Choosing operators to bound an electron attachment energy: two C–Cl σ bonds and one lone pair of chloroform with its Cl1–C, C–Cl3 and C–Cl4 bonds stretched to 2.00 Å

Chloroform (CHCl₃, SMILES ClC(Cl)Cl, with its heavy atoms numbered from the left), with its Cl1–C, C–Cl3 and C–Cl4 bonds stretched from 1.77 to 2.00 Å. We keep 6 electrons in 5 localized RHF/cc-pVDZ orbitals, and freeze the other 52. Filled in the mean field: 1 = σ(Cl1–C), 2 = σ(C–Cl4), 3 = p(Cl4). Empty: 4 = σ*(Cl1–C), 5 = σ*(C–Cl4).

Let a_p and b_p remove an up and a down electron from orbital p, and E_pq = a_p†a_q + b_p†b_q. Then H = Σ h_pq E_pq + ½ Σ (pq|rs) (E_pq E_rs − δ_qr E_ps) is defined by these rounded integrals, with h_pq = h_qp and (pq|rs) = (qp|rs) = (rs|pq). Any others are set to zero. That can drop small repulsion integrals. With that and the rounding, this H is only a model of the active space. Energies are in millihartree.
h11 = −2264, h22 = −2650, h33 = −2206, h44 = −1802, h55 = −2109, h12 = −93, h13 = −29, h14 = 242, h15 = −69, h23 = −11, h24 = 8, h25 = 1, h34 = −7, h35 = 2, h45 = 50
(11|11) = 557, (11|22) = 309, (11|33) = 202, (11|44) = 496, (11|55) = 334, (22|22) = 557, (22|33) = 406, (22|44) = 334, (22|55) = 496, (33|33) = 526, (33|44) = 209, (33|55) = 370, (44|44) = 497, (44|55) = 369, (55|55) = 497
(12|12) = 10, (14|14) = 139, (15|15) = 15, (23|23) = 23, (24|24) = 15, (25|25) = 139, (34|34) = 2, (35|35) = 16, (45|45) = 22
(11|12) = 15, (11|13) = −2, (11|14) = −13, (11|15) = −7, (11|23) = 5, (11|24) = −27, (11|25) = 87, (11|34) = −13, (11|35) = −2, (11|45) = −4, (22|12) = 15, (22|13) = 7, (22|14) = −87, (22|15) = 27, (22|24) = 7, (22|25) = 13, (22|34) = 3, (22|45) = −4, (33|12) = −2, (33|13) = 2, (33|14) = −33, (33|15) = 20, (33|24) = 12, (33|25) = −98, (33|34) = 17, (33|35) = 2, (33|45) = −9, (44|12) = 15, (44|14) = −51, (44|15) = −5, (44|23) = 2, (44|24) = −18, (44|25) = 104, (44|34) = −12, (44|35) = −2, (44|45) = 6, (55|12) = 15, (55|13) = 5, (55|14) = −104, (55|15) = 18, (55|24) = 5, (55|25) = 51, (55|45) = 6
(12|14) = −16, (12|15) = 9, (12|23) = 3, (12|24) = −9, (12|25) = 16, (12|45) = −10, (13|14) = −6, (13|25) = 2, (14|15) = −9, (14|25) = −47, (14|45) = −10, (15|23) = 2, (15|24) = −8, (15|45) = −15, (23|24) = −3, (23|35) = −17, (23|45) = −4, (24|25) = −9, (24|45) = 15, (25|34) = −10, (25|45) = 10

Let E₁ be the lowest energy of this finite-basis H for 6 electrons with total spin 0 (sector 1), and E₂ that for 7 electrons with total spin 1/2 (sector 2), in the same orbitals. To bound E₂ − E₁ we need both energies from both sides. ⟨H⟩ is linear in the moments γ_pq = ⟨E_pq⟩ and Γ(pq|rs) = ⟨E_pq E_rs⟩ − δ_qr γ_ps, the spin-free one- and two-electron reduced density matrices (RDMs). As H is real, we can take the state to be real, with γ_pq = γ_qp and Γ(pq|rs) = Γ(rs|pq) = Γ(qp|sr). Minimizing ⟨H⟩ over all values of the moments that meet a chosen set of necessary conditions is a semidefinite program, and gives a lower bound (the variational 2-RDM method, or bootstrap).

Our operators are the excitations E_pq, the triplet excitations M_pq = √6 b_p†a_q, the singlet pairs S_pq = b_q a_p + b_p a_q, the triplet pairs T_pq = √6 a_q a_p, the hole pairs S† and T†, and c_p = √2 a_p and c†. The square roots only clear fractions. Averaging a state over all directions of its spin leaves γ and Γ unchanged, so we always do so, for trial states too. Then γ and Γ determine the averages of our operators' products. Normal ordering gives
⟨E_pq†E_rs⟩ = δ_pr γ_qs + Γ(qp|rs)
⟨M_pq†M_rs⟩ = 3δ_pr γ_qs − Γ(qp|rs) − 2Γ(qs|rp)
⟨S_pq†S_rs⟩ = Γ(pr|qs) + Γ(ps|qr)
⟨T_pq†T_rs⟩ = Γ(pr|qs) − Γ(ps|qr)
For holes, add 2δ_pq w_rs + 2δ_rs w_pq − δ_ps w_rq − δ_rq w_ps to each Γ(pq|rs), where w = δ − γ.

The N-representability conditions that we impose are:
- Sum rules, two for the number of electrons and one for the total spin: in sector 1, Σ γ_pp = 6, Σ_r Γ(pq|rr) = 5γ_pq and Σ_r Γ(pr|rq) = −γ_pq, and in sector 2, Σ γ_pp = 7, Σ_r Γ(pq|rr) = 6γ_pq and Σ Γ(pq|qp) = −12.
- Box bounds: 0 ≤ γ_pp ≤ 2, 0 ≤ Γ(pp|qq) ≤ 4, and any other γ is within ±1 and Γ within ±2.
- ⟨A†A⟩ ≥ 0 for each single operator A above.
- The square O†O has ⟨O†O⟩ ≥ 0 for every real combination O of the operators in a chosen basis, so that their moment matrix ⟨A†B⟩ is positive semidefinite. It has a block for each type of operator, and the constant 1 counts as type E. Complete blocks give the P (S, T), Q (S†, T†) and G (E, M) conditions.

This H is small enough to diagonalize, so we do that first. To make a trial state for each sector, we take the main kets of its exact lowest state, and optimize and round their amplitudes. Each trial state, which we don't normalize, gives an upper bound. In its kets, pq creates the singlet pair a_p†b_q† + a_q†b_p†, pp creates a_p†b_p†, and a lone p creates a_p†.
ψ₁ = 200|11 22 33⟩ − 27|11 33 55⟩ − 27|22 33 44⟩ + 4|14 25 33⟩ + 4|33 44 55⟩ − 3|11 22 55⟩ − 3|12 33 45⟩ + 2|11 25 33⟩ + 2|11 25 34⟩ − 2|11 33 44⟩ + 2|11 33 45⟩ − 2|15 22 33⟩ + 2|22 33 45⟩ − 2|22 33 55⟩ − |12 33 44⟩ − |12 33 55⟩
Its energy is U₁ ≈ −9041.779, and its correlation energy, counted from its first ket, is 44. The orbitals hold 1.96, 1.96, 2.00, 0.04 and 0.04 electrons.

ψ₂ = 100|11 22 33 4⟩ − 100|11 22 33 5⟩ − 9|11 25 33 4⟩ − 9|11 33 55 4⟩ − 9|14 22 33 5⟩ + 9|22 33 44 5⟩ − 7|22 33 44 1⟩ − 6|11 33 55 2⟩ − 5|11 33 44 2⟩ − 5|22 33 55 1⟩ + 4|22 33 45 1⟩ + 3|11 33 45 2⟩ + 3|14 33 55 2⟩ − 3|25 33 44 1⟩ + 2|33 44 55 1⟩ + 2|33 44 55 2⟩ + |11 34 55 2⟩ + |24 33 55 1⟩
Its energy is U₂ ≈ −8950.446, and its correlation energy, counted from the determinant of its most occupied natural orbitals, is 16.5. The orbitals hold 1.97, 1.98, 2.00, 0.53 and 0.52 electrons. We also solve each sector with complete blocks beforehand, and use those bounds and the exact energies to decide when to stop.

Each sector's gap is its U minus its lower bound, a gain is a rise of that bound, and the window on E₂ − E₁ is the sum of the two gaps. We use one basis for both sectors. We start with these operators in the basis:
Complete blocks: S, T
The bounds are then −9888 and −10298.

At each step we look for single operators or groups of up to three that would rule out either sector's minimizer, and shortlist them by cheap estimates that use the trial states. We try each candidate by solving both sectors again, and keep the one that narrows the window most per operator. Those that we show or work through are picked afterwards: the winner, the best for each sector alone, and a sample that favours the better ones. We give each with the lowest eigenvalue that its block would have at each sector's minimizer. It can gain only where that is negative. Choices are made before rounding, and ties or very near ties are broken arbitrarily. Gains, losses and computed bounds follow from the rounded gaps, so a very small gain or loss shows as zero. Moments, matrix entries, weights and other diagnostics are each rounded from unrounded values, so they can disagree in the last digits, or show as zero when small. Numbers are computed in floating point unless they are called proved. Proved bounds are rounded outwards, and their differences come from the printed numbers. By the minimizer we mean the optimal moments, taken near their analytic centre if they aren't unique.

The dual solution is a certificate: it writes ⟨H⟩ as the bound plus nonnegative terms, such as weighted squares. A term's slack is its value in ψ, so the slacks add up to the gap and show where the bound, or ψ, falls short. In a tight certificate, an operator's square can therefore have a large weight only if the operator nearly annihilates ψ. A certificate's split into squares isn't unique, so squares that we quote in different places can come from different splits.

Step 1. The gaps are 846 and 1348. We try 17 candidates, and show 6.
The minimizer in sector 1 has Γ(12|33) = 2 (0.00 in ψ₁; coefficient −4 in ⟨H⟩, counting every term with this moment) and Γ(12|32) = −1.09 (0.00 in ψ₁; coefficient 6 in ⟨H⟩). For A = M23, B = M12 and C = M13,
⟨A†A⟩ = 3γ33 − 2Γ(22|33) − Γ(23|32) = 0.53
⟨A†B⟩ = −3Γ(12|32) = 3.26, ⟨B†B⟩ = 3γ22 − 2Γ(11|22) − Γ(12|21) = 0.68
⟨A†C⟩ = −2Γ(12|33) − Γ(13|32) = −3.34, ⟨B†C⟩ = 3γ23 − 2Γ(11|23) − Γ(12|31) = 1.27, ⟨C†C⟩ = 3γ33 − 2Γ(11|33) − Γ(13|31) = 0.39
So O = A − 0.8B + 0.8C has ⟨O†O⟩ = −11, against 0.3 in ψ₁.
add | eigenvalue in sector 1 | in sector 2 | gain in sector 1 | in sector 2
E11, E25, E33 | −2.0 | −2.9 | 354 | 476
E25, E33 | −0.37 | −0.90 | 56 | 163
M12, M13, M23 | −4.8 | −5.7 | 70 | 47
M21, M22, M32 | −4.3 | −7.6 | 39 | 33
T12†, T23†, T35† | −2.4 | −4.4 | 281 | 311
T23†, T35† | −2.4 | −3.7 | 263 | 299
We keep T23† and T35†. Since T23† puts an electron into the nearly full p(Cl4), it nearly annihilates ψ₂, and its square averages to only 0.0001 there. The new certificate in sector 2 has T23† in the square of T23† + 0.82 T35†, with weight 61, and its cross terms with T23† supply −99 of the coefficient −196 of Γ(25|33) in ⟨H⟩.

Step 2. The gaps are 583 and 1049. We try 15 candidates, and show 8.
Sector 2. Slack in each block or other part of the certificate, leaving out any that rounds to zero: box bounds 180, single operators 14, S 597, T 258.
Sector 2. The off-diagonal moments that lower the minimizer's energy most, relative to ψ₂, are Γ(11|25) = −2 (−0.24 in ψ₂; coefficient 174 in ⟨H⟩), Γ(14|22) = 1.65 (0.26 in ψ₂; coefficient −174 in ⟨H⟩), Γ(11|24) = 2 (0.00 in ψ₂; coefficient −54 in ⟨H⟩) and Γ(25|25) = −0.84 (−0.09 in ψ₂; coefficient 139 in ⟨H⟩).
The minimizer in sector 2 has Γ(12|33) = 2 (0.00 in ψ₂; coefficient −4 in ⟨H⟩) and Γ(13|32) = −2 (0.00 in ψ₂; coefficient 0 in ⟨H⟩). For A = T13† and B = T23†,
⟨A†A⟩ = 6 − 3γ11 − 3γ33 + Γ(11|33) − Γ(13|31) = 0.19
⟨A†B⟩ = −3γ12 + Γ(12|33) − Γ(13|32) = 4.31, ⟨B†B⟩ = 6 − 3γ22 − 3γ33 + Γ(22|33) − Γ(23|32) = 0
So O = A − B has ⟨O†O⟩ = −8.4, against less than 0.01 in ψ₂.
add | eigenvalue 1 | eigenvalue 2 | gain 1 | gain 2
M12, M21 | −2.8 | −4.8 | 9 | 12
M13, M23 | −2.7 | −2.0 | 63 | 39
S23†, S35† | −0.82 | −1.3 | 89 | 190
T13† | −1.2 | −4.4 | 30 | 98
T15† | −2.0 | −1.7 | 22 | 8
T24† | −0.93 | −2.7 | 9 | 29
T25† | −1.8 | −1.6 | 21 | 10
T45† | −0.14 | −0.66 | 3 | 15
We keep S23† and S35†. Since S23† puts an electron into the nearly full p(Cl4), it nearly annihilates ψ₂, and its square averages to about 0 there. The new certificate in sector 2 has S23† in the square of S23† − 0.78 S35†, with weight 102, and its cross terms with S23† supply −158 of the coefficient −196 of Γ(25|33) in ⟨H⟩.

Step 3. The gaps are 494 and 859. We try 23 candidates, and show 10.
Sector 2. Terms with most slack, taking at most one from each block: the square of S22 + 0.9 S55 − 0.87 S25 + 0.31 S24 + … with weight 28 has 151; the square of T45 − 0.96 T24 − 0.91 T15 − 0.83 T12 + … with weight 21 has 118.
The minimizer in sector 2 has Γ(12|33) = 2 (0.00 in ψ₂; coefficient −4 in ⟨H⟩) and Γ(13|32) = −1.73 (0.00 in ψ₂; coefficient 0 in ⟨H⟩). For A = T13† and B = T23†,
⟨A†A⟩ = 6 − 3γ11 − 3γ33 + Γ(11|33) − Γ(13|31) = 0.12
⟨A†B⟩ = −3γ12 + Γ(12|33) − Γ(13|32) = 4.01, ⟨B†B⟩ = 6 − 3γ22 − 3γ33 + Γ(22|33) − Γ(23|32) = 0.06
So O = A − B has ⟨O†O⟩ = −7.8, against less than 0.01 in ψ₂.
add | eigenvalue 1 | eigenvalue 2 | gain 1 | gain 2
E12, E33 | −0.91 | −1.0 | 45 | 61
M13, M23 | −3.5 | −2.2 | 78 | 45
S11† | −1.8 | −1.4 | 10 | 2
S12† | −1.2 | −1.9 | 8 | 10
S13† | −0.70 | −0.42 | 12 | 2
S55† | −0.32 | −0.081 | 10 | 1
T12† | −1.4 | −3.0 | 11 | 12
T13† | −0.91 | −4.1 | 21 | 78
T14† | −0.063 | −2.9 | 0 | 21
T24† | −1.0 | −2.7 | 7 | 24
We keep T13†, which puts a triplet pair into σ(Cl1–C) and p(Cl4). The new certificate in sector 2 has T13† in the square of T23† + 0.4 T35† − 0.4 T13†, with weight 36, and its cross terms with T13† supply 11 of the coefficient 40 of Γ(15|33) in ⟨H⟩.

Step 4. The gaps are 473 and 781. We try 23 candidates, and show 8.
Sector 2. Off the diagonal, the energy is lowered most by Γ(14|22) = 2 (0.26 in ψ₂; coefficient −174 in ⟨H⟩), Γ(11|25) = −1.30 (−0.24 in ψ₂; coefficient 174 in ⟨H⟩) and Γ(25|25) = −0.89 (−0.09 in ψ₂; coefficient 139 in ⟨H⟩).
The minimizer in sector 2 has Γ(24|33) = −2 (0.00 in ψ₂; coefficient 24 in ⟨H⟩) and Γ(23|34) = 0.83 (0.00 in ψ₂; coefficient 0 in ⟨H⟩). For A = T23† and B = T34†,
⟨A†A⟩ = 6 − 3γ22 − 3γ33 + Γ(22|33) − Γ(23|32) = 0.07
⟨A†B⟩ = 3γ24 + Γ(23|34) − Γ(24|33) = 2.53, ⟨B†B⟩ = 6 − 3γ33 − 3γ44 + Γ(33|44) − Γ(34|43) = 0.45
So O = A − 0.9B has ⟨O†O⟩ = −4.1, against less than 0.01 in ψ₂.
add | eigenvalue 1 | eigenvalue 2 | gain 1 | gain 2
E11, E24, E33 | −1.0 | −2.8 | 28 | 69
E12, E33 | −1.0 | −0.25 | 31 | 6
M13, M23 | −3.5 | −2.7 | 67 | 34
S13† | −0.37 | −1.7 | 12 | 42
S14† | −0.14 | −1.1 | 1 | 5
S33† | −1.7 | −2.5 | 8 | 17
T34† | −1.0 | −3.4 | 16 | 69
c1†, c2† | −0.59 | −0.027 | 37 | 0
We keep T34†, which puts a triplet pair into p(Cl4) and σ*(Cl1–C).

Step 5. The gaps are 457 and 712. We try 22 candidates, and show 7.
Sector 1. Slack by part: box bounds 2, single operators 21, S 324, T 110.
Sector 1. Terms with most slack: the square of S22 + 0.97 S55 − 0.81 S25 − 0.74 S12 + … with weight 21 has 97; the square of T45 − 0.84 T24 − 0.58 T12 − 0.38 T23 + … with weight 18 has 52.
The minimizer in sector 2 has Γ(12|33) = 1.06 (0.00 in ψ₂; coefficient −4 in ⟨H⟩) and Γ(13|32) = 0.62 (0.00 in ψ₂; coefficient 0 in ⟨H⟩). For A = S13† and B = S23†,
⟨A†A⟩ = 2 − γ11 − γ33 + Γ(11|33) + Γ(13|31) = 0.02
⟨A†B⟩ = −γ12 + Γ(12|33) + Γ(13|32) = 1.51, ⟨B†B⟩ = 2 − γ22 − γ33 + Γ(22|33) + Γ(23|32) = 0.02
So O = A − B has ⟨O†O⟩ = −3.0, against less than 0.01 in ψ₂.
add | eigenvalue 1 | eigenvalue 2 | gain 1 | gain 2
M12, M14 | −0.75 | −2.4 | 7 | 27
M12, M21 | −3.9 | −5.8 | 15 | 23
S13† | −0.61 | −1.5 | 21 | 36
S34† | −0.20 | −1.2 | 6 | 33
T12†, T14† | −2.7 | −4.5 | 51 | 46
T14† | −1.9 | −2.9 | 39 | 17
T15† | −2.1 | −2.2 | 28 | 10
We keep S13†, which puts a singlet pair into σ(Cl1–C) and p(Cl4). The new certificate in sector 2 has S13† in the square of S23† − 0.99 S13† − 0.24 S35†, with weight 15, and its cross terms with S13† supply 7.3 of the coefficient 40 of Γ(15|33) in ⟨H⟩.

Step 6. The gaps are 436 and 676. We try 23 candidates, and show 6.
The minimizer in sector 1 has Γ(33|33) = 0.38 (2.00 in ψ₁), γ23 = −0.49 (0.00 in ψ₁; coefficient −22 in ⟨H⟩), Γ(22|33) = 2.31 (3.92 in ψ₁), γ22 = 1.88, γ33 = 1.19, Γ(23|32) = −1.06 and Γ(23|33) = 0.27. For O = S33† − 0.9 S23†,
⟨O†O⟩ = [4 − 4γ33 + 2Γ(33|33)] + 0.81[2 − γ22 − γ33 + Γ(22|33) + Γ(23|32)] − 1.8[2Γ(23|33) − 2γ23] = 0.00 + 0.15 − 2.74 = −2.59, against less than 0.01 in ψ₁.
add | eigenvalue 1 | eigenvalue 2 | gain 1 | gain 2
E12, E21, E32 | −2.1 | −3.3 | 31 | 31
M12, M21 | −2.8 | −5.8 | 11 | 20
S33† | −1.7 | −2.4 | 31 | 14
S34† | −0.33 | −1.1 | 5 | 26
T14† | −1.7 | −3.1 | 29 | 22
T24† | −1.9 | −2.6 | 20 | 17
We keep T14†, which puts a triplet pair into σ(Cl1–C) and σ*(Cl1–C). The new certificate in sector 1 has T14† in the square of T14† + 0.16 T34† − 0.14 T13† + 0.03 T35† + …, with weight 64, and its cross terms with T14† supply −18 of the coefficient −26 of Γ(11|34) in ⟨H⟩.

Step 7. The gaps are 407 and 654. We try 23 candidates, and show 10.
The minimizer in sector 1 has γ12 = 0.72 (0.00 in ψ₁; coefficient −186 in ⟨H⟩) and γ44 = 0.56 (0.04 in ψ₁). For A = T14† and B = T24†,
⟨A†A⟩ = 6 − 3γ11 − 3γ44 + Γ(11|44) − Γ(14|41) = 0.01
⟨A†B⟩ = −3γ12 + Γ(12|44) − Γ(14|42) = −1.11, ⟨B†B⟩ = 6 − 3γ22 − 3γ44 + Γ(22|44) − Γ(24|42) = 0
So O = A + B has ⟨O†O⟩ = −2.2, against 0.11 in ψ₁.
add | eigenvalue 1 | eigenvalue 2 | gain 1 | gain 2
E12, E21, E31 | −1.3 | −2.9 | 11 | 25
M13, M22, M23 | −3.7 | −3.6 | 60 | 10
S11† | −0.75 | −1.8 | 5 | 9
S11†, S22† | −2.1 | −4.0 | 26 | 32
S14† | −0.34 | −1.0 | 6 | 6
S15† | −0.55 | −0.85 | 8 | 6
S22† | −1.8 | −2.5 | 14 | 13
S34† | −0.28 | −1.1 | 7 | 29
T24† | −2.0 | −2.2 | 40 | 7
T25† | −1.9 | −2.3 | 20 | 10
We keep T24†, which puts a triplet pair into σ(C–Cl4) and σ*(Cl1–C). The new certificate in sector 1 has T24† in the square of T14† + 0.78 T24† + 0.54 T23† + 0.34 T35† + …, with weight 23, and its cross terms with T24† supply −105 of the coefficient −186 of γ12 in ⟨H⟩.

Step 8. The gaps are 367 and 647. We try 21 candidates, and show 8.
The minimizer in sector 2 has Γ(12|31) = 1.66 (0.00 in ψ₂; coefficient 0 in ⟨H⟩) and Γ(11|23) = −1.35 (0.00 in ψ₂; coefficient 10 in ⟨H⟩). For A = T12† and B = T13†,
⟨A†A⟩ = 6 − 3γ11 − 3γ22 + Γ(11|22) − Γ(12|21) = 0
⟨A†B⟩ = −3γ23 + Γ(11|23) − Γ(12|31) = −2.27, ⟨B†B⟩ = 6 − 3γ11 − 3γ33 + Γ(11|33) − Γ(13|31) = 0.04
So O = A + B has ⟨O†O⟩ = −4.5, against less than 0.01 in ψ₂.
add | eigenvalue 1 | eigenvalue 2 | gain 1 | gain 2
E14, E25 | −0.51 | −0.55 | 21 | 7
S14† | −0.43 | −1.0 | 9 | 6
S15† | −0.49 | −0.83 | 8 | 6
S25† | −0.34 | −0.83 | 3 | 7
T12† | −0.61 | −3.9 | 15 | 54
T15† | −1.1 | −1.7 | 35 | 22
T25† | −1.6 | −1.3 | 9 | 16
T45† | −0.19 | −0.69 | 4 | 9
We keep T12†, which puts a triplet pair into σ(Cl1–C) and σ(C–Cl4). The new certificate in sector 2 has T12† in the square of T12† + 0.16 T24† − 0.11 T14† + 0.03 T13† + …, with weight 66, and its cross terms with T12† supply −14 of the coefficient −54 of Γ(11|24) in ⟨H⟩.

Step 9. The gaps are 352 and 593. We try 20 candidates, and show 8.
The minimizer in sector 2 has Γ(14|52) = 1.01 (−0.02 in ψ₂; coefficient −94 in ⟨H⟩) and Γ(12|54) = −0.73 (0.01 in ψ₂; coefficient −20 in ⟨H⟩). For A = T15† and B = T24†,
⟨A†A⟩ = 6 − 3γ11 − 3γ55 + Γ(11|55) − Γ(15|51) = 0
⟨A†B⟩ = Γ(12|54) − Γ(14|52) = −1.74, ⟨B†B⟩ = 6 − 3γ22 − 3γ44 + Γ(22|44) − Γ(24|42) = 0.00
So O = A + B has ⟨O†O⟩ = −3.5, against 0.15 in ψ₂.
add | eigenvalue 1 | eigenvalue 2 | gain 1 | gain 2
E14, E25 | −0.47 | −1.0 | 17 | 26
S11† | −0.88 | −2.2 | 3 | 11
S14† | −0.49 | −1.0 | 9 | 8
S25† | −0.40 | −1.1 | 3 | 6
S34† | −0.41 | −1.0 | 10 | 21
S55† | −0.18 | −0.76 | 3 | 4
T15† | −1.4 | −2.6 | 33 | 67
T45† | −0.76 | −0.86 | 26 | 16
We keep T15†, which puts a triplet pair into σ(Cl1–C) and σ*(C–Cl4).

Step 10. The gaps are 319 and 526. We try 21 candidates, and show 5.
Sector 1. Slack by part: single operators 15, S 242, T 53, T† 9.
Sector 1. Terms with most slack: the square of S55 − 0.95 S25 + 0.94 S22 − 0.56 S12 + … with weight 25 has 87; the square of T45 − 0.48 T15 − 0.31 T12 + 0.25 T35 + … with weight 62 has 36.
The minimizer in sector 1 has Γ(14|25) = 0.88 (0.11 in ψ₁; coefficient −94 in ⟨H⟩) and Γ(15|24) = −0.69 (−0.01 in ψ₁; coefficient −16 in ⟨H⟩). For A = T12† and B = T45†,
⟨A†A⟩ = 6 − 3γ11 − 3γ22 + Γ(11|22) − Γ(12|21) = 0.01
⟨A†B⟩ = Γ(14|25) − Γ(15|24) = 1.57, ⟨B†B⟩ = 6 − 3γ44 − 3γ55 + Γ(44|55) − Γ(45|54) = 3.94
So O = A − 0.3B has ⟨O†O⟩ = −0.58, against 0.45 in ψ₁.
add | eigenvalue 1 | eigenvalue 2 | gain 1 | gain 2
S12† | −1.2 | −1.7 | 11 | 24
S14† | −0.60 | −0.91 | 14 | 13
S24† | −0.31 | −0.61 | 2 | 8
S34† | −0.53 | −1.0 | 9 | 22
T45† | −0.77 | −0.90 | 32 | 16
We keep T45†, which puts a triplet pair into σ*(Cl1–C) and σ*(C–Cl4). The new certificate in sector 1 has T45† in the square of T12† − 0.28 T23† + 0.28 T24† − 0.24 T45† + …, with weight 79, and its cross terms with T45† supply −39 of the coefficient −94 of Γ(14|25) in ⟨H⟩.

Step 11. The gaps are 287.2 and 510. We try 20 candidates, and show 9.
The minimizer in sector 2 has Γ(24|34) = −0.36 (0.00 in ψ₂; coefficient 0 in ⟨H⟩), Γ(22|33) = 3.39 (3.95 in ψ₂), γ22 = 1.97, γ33 = 1.71, γ44 = 0.74, Γ(23|32) = −1.71 and Γ(44|44) = 0.24. For O = S23† + 0.4 S44†,
⟨O†O⟩ = [2 − γ22 − γ33 + Γ(22|33) + Γ(23|32)] + 0.16[4 − 4γ44 + 2Γ(44|44)] + 1.6Γ(24|34) = 0.00 + 0.24 − 0.58 = −0.34, against 0.31 in ψ₂.
add | eigenvalue 1 | eigenvalue 2 | gain 1 | gain 2
M12, M21 | −4.8 | −4.8 | 10.3 | 12
M13, M22 | −2.1 | −2.1 | 12.4 | 13
M13, M32 | −1.8 | −2.9 | 8.0 | 20
S12† | −1.4 | −1.6 | 14.1 | 23
S14† | −0.57 | −1.0 | 15.7 | 21
S22† | −2.2 | −2.5 | 12.7 | 14
S25† | −0.34 | −0.75 | 2.9 | 6
S44† | −0.079 | −0.31 | 4.3 | 5
S45† | −0.013 | −0.051 | 0.7 | 1
We keep S12†, which puts a singlet pair into σ(Cl1–C) and σ(C–Cl4). The new certificate in sector 2 has S12† in the square of S12† + 0.19 S23† − 0.1 S35† − 0.09 S13†, with weight 38, and its cross terms with S12† supply −14 of the coefficient −58 of γ13 in ⟨H⟩.

Step 12. The gaps are 273.1 and 487. We try 17 candidates, and show 6.
Sector 1. Off the diagonal, the energy is lowered most by Γ(25|25) = −0.83 (−0.26 in ψ₁; coefficient 139 in ⟨H⟩), Γ(11|25) = −0.31 (0.03 in ψ₁; coefficient 174 in ⟨H⟩), Γ(14|22) = 0.33 (0.00 in ψ₁; coefficient −174 in ⟨H⟩) and Γ(25|52) = −0.29 (0.00 in ψ₁; coefficient 139 in ⟨H⟩).
Sector 2. Terms with most slack: the square of S12 − 0.55 S24 + 0.55 S25 + 0.52 S15 + … with weight 35 has 148; the square of T45 − 0.53 T15 − 0.35 T24 − 0.2 T12 + … with weight 50 has 36.
Sector 2. Off the diagonal, the energy is lowered most by Γ(25|25) = −0.93 (−0.09 in ψ₂; coefficient 139 in ⟨H⟩), Γ(14|22) = 0.79 (0.26 in ψ₂; coefficient −174 in ⟨H⟩) and γ12 = 0.49 (0.00 in ψ₂; coefficient −186 in ⟨H⟩).
The minimizer in sector 2 has Γ(13|23) = −0.86 (0.00 in ψ₂; coefficient 0 in ⟨H⟩), Γ(33|33) = 1.46 (2.00 in ψ₂), γ11 = 1.88, γ22 = 1.97, γ33 = 1.73, Γ(11|22) = 3.73 and Γ(12|21) = −1.88. For O = S12† + S33†,
⟨O†O⟩ = [2 − γ11 − γ22 + Γ(11|22) + Γ(12|21)] + [4 − 4γ33 + 2Γ(33|33)] + 4Γ(13|23) = 0.00 + 0.00 − 3.44 = −3.44, against less than 0.01 in ψ₂.
add | eigenvalue 1 | eigenvalue 2 | gain 1 | gain 2
E25, E52 | −0.26 | −0.45 | 15.2 | 26
S11† | −1.8 | −1.5 | 4.0 | 6
S11†, S22† | −3.2 | −3.3 | 22.1 | 20
S14† | −0.72 | −1.0 | 30.3 | 29
S22† | −1.9 | −1.4 | 7.0 | 4
S33† | −1.7 | −2.3 | 11.2 | 21
We keep S14†, which puts a singlet pair into σ(Cl1–C) and σ*(Cl1–C). The new certificate in sector 1 has S14† in the square of S14† − 0.15 S12† − 0.07 S13† + …, with weight 178, and its cross terms with S14† supply −25 of the coefficient −26 of Γ(11|34) in ⟨H⟩.

Step 13. The gaps are 242.8 and 458. We try 17 candidates, and show 6.
The minimizer in sector 1 has Γ(25|25) = −0.83 (−0.26 in ψ₁; coefficient 139 in ⟨H⟩), Γ(25|52) = −0.34 (0.00 in ψ₁; coefficient 139 in ⟨H⟩), γ22 = 1.91 and γ55 = 0.43. For O = E25 + 0.4 E52,
⟨O†O⟩ = [γ55 + Γ(25|52)] + 0.16[γ22 + Γ(25|52)] + 0.8Γ(25|25) = 0.09 + 0.25 − 0.66 = −0.32, against 0.15 in ψ₁.
add | eigenvalue 1 | eigenvalue 2 | gain 1 | gain 2
E25, E52 | −0.29 | −0.58 | 17.3 | 32
S24† | −0.74 | −1.1 | 26.8 | 35
S11† | −0.89 | −2.1 | 15.0 | 47
S22† | −1.3 | −1.9 | 9.2 | 15
S33† | −1.4 | −1.9 | 10.2 | 20
S45† | −0.0066 | −0.13 | 0.5 | 2
We keep S24†, which puts a singlet pair into σ(C–Cl4) and σ*(Cl1–C).

Step 14. The gaps are 216.0 and 423. We try 15 candidates, and show 9.
The minimizer in sector 2 has Γ(15|22) = −1.06 (−0.01 in ψ₂; coefficient 54 in ⟨H⟩). For A = S12† and B = S25†,
⟨A†A⟩ = 2 − γ11 − γ22 + Γ(11|22) + Γ(12|21) = 0
⟨A†B⟩ = −γ15 + Γ(12|25) + Γ(15|22) = −0.66, ⟨B†B⟩ = 2 − γ22 − γ55 + Γ(22|55) + Γ(25|52) = 0
So O = A + B has ⟨O†O⟩ = −1.3, against 0.03 in ψ₂.
add | eigenvalue 1 | eigenvalue 2 | gain 1 | gain 2
M12, M21 | −4.5 | −4.7 | 5.4 | 7
S11† | −1.1 | −2.5 | 7.2 | 42
S11†, S22† | −3.2 | −4.0 | 20.8 | 57
S15† | −0.60 | −0.89 | 20.0 | 19
S22† | −1.4 | −1.8 | 5.0 | 12
S25† | −0.78 | −1.0 | 25.2 | 21
S33† | −1.6 | −2.0 | 8.3 | 18
S55† | −0.11 | −0.53 | 1.9 | 7
T25† | −1.8 | −2.0 | 6.1 | 13
We keep S11†, which puts a singlet pair into σ(Cl1–C).

Step 15. The gaps are 208.8 and 381. We try 15 candidates, and show 8.
The minimizer in sector 2 has Γ(25|25) = −1.08 (−0.09 in ψ₂; coefficient 139 in ⟨H⟩), Γ(25|52) = −0.82 (−0.49 in ψ₂; coefficient 139 in ⟨H⟩), γ22 = 1.98 and γ55 = 0.84. For O = E25 + 0.6 E52,
⟨O†O⟩ = [γ55 + Γ(25|52)] + 0.36[γ22 + Γ(25|52)] + 1.2Γ(25|25) = 0.02 + 0.42 − 1.30 = −0.86, against 0.46 in ψ₂.
add | eigenvalue 1 | eigenvalue 2 | gain 1 | gain 2
E25, E52 | −0.28 | −0.63 | 17.7 | 34
M12, M21 | −4.0 | −2.7 | 5.7 | 1
M12, M21, M32 | −4.4 | −4.2 | 8.3 | 6
M25, M52 | −0.83 | −1.9 | 17.7 | 34
S15† | −0.77 | −1.3 | 40.2 | 39
S25† | −0.92 | −1.4 | 29.0 | 26
S33† | −2.3 | −1.8 | 7.5 | 12
S44† | −0.33 | −0.89 | 22.2 | 41
We keep S15†, which puts a singlet pair into σ(Cl1–C) and σ*(C–Cl4).

With 17 operators added, the gaps are 168.6 and 342. We stop here to keep the program small. Complete blocks would leave 1.497 and 2.745. This is what each of the earlier choices is now worth:
operators | loss in sector 1 if removed | in sector 2
T23†, T35† | 194 | 241
S23†, S35† | 81.4 | 153
T13† | 13.3 | 63
T34† | 4.8 | 17
S13† | 19.0 | 31
T14† | 5.9 | 72
T24† | 35.9 | 74
T12† | 36.6 | 102
T15† | 34.9 | 75
T45† | 36.3 | 26
S12† | 76.2 | 93
S14† | 47.0 | 89
S24† | 29.0 | 35
S11† | 27.4 | 62

The sum-of-squares certificate for the conditions that we chose, rounded to rational numbers and verified in exact arithmetic, proves E₁ ≥ −9210.4. These are some of its main squares:
weight | operator | slack
133 | S45 + 0.42 S24 − 0.33 S15 − 0.21 S12 + … | 10
99 | S44 + 0.35 S11 − 0.2 S24 − 0.14 S34 + … | 19
83 | S55 + 0.42 S22 + 0.25 S25 + 0.05 S33 + … | 28
65 | T12† − 0.26 T45† + 0.12 T24† + 0.12 T15† + … | 21

The sum-of-squares certificate for the conditions that we chose, rounded to rational numbers and verified in exact arithmetic, proves E₂ ≥ −9293. These are some of its main squares:
weight | operator | slack
89 | S45 + 0.58 S24 − 0.49 S15 − 0.31 S12 + … | 24
77 | S44 + 0.46 S11 − 0.21 S24 − 0.16 S34 + … | 54
65 | S55 + 0.54 S22 + 0.26 S25 + 0.09 S15 + … | 60
58 | T45 − 0.55 T24 − 0.4 T15 − 0.16 T12 + … | 32

With the trial states, we have proved −9211 ≤ E₁ ≤ −9041 and −9293 ≤ E₂ ≤ −8950, and so −252 ≤ E₂ − E₁ ≤ 261. That doesn't decide which is lower. This holds for this rounded H, and is not a bound for the real molecule. Our earlier diagonalization gave E₂ − E₁ ≈ 91.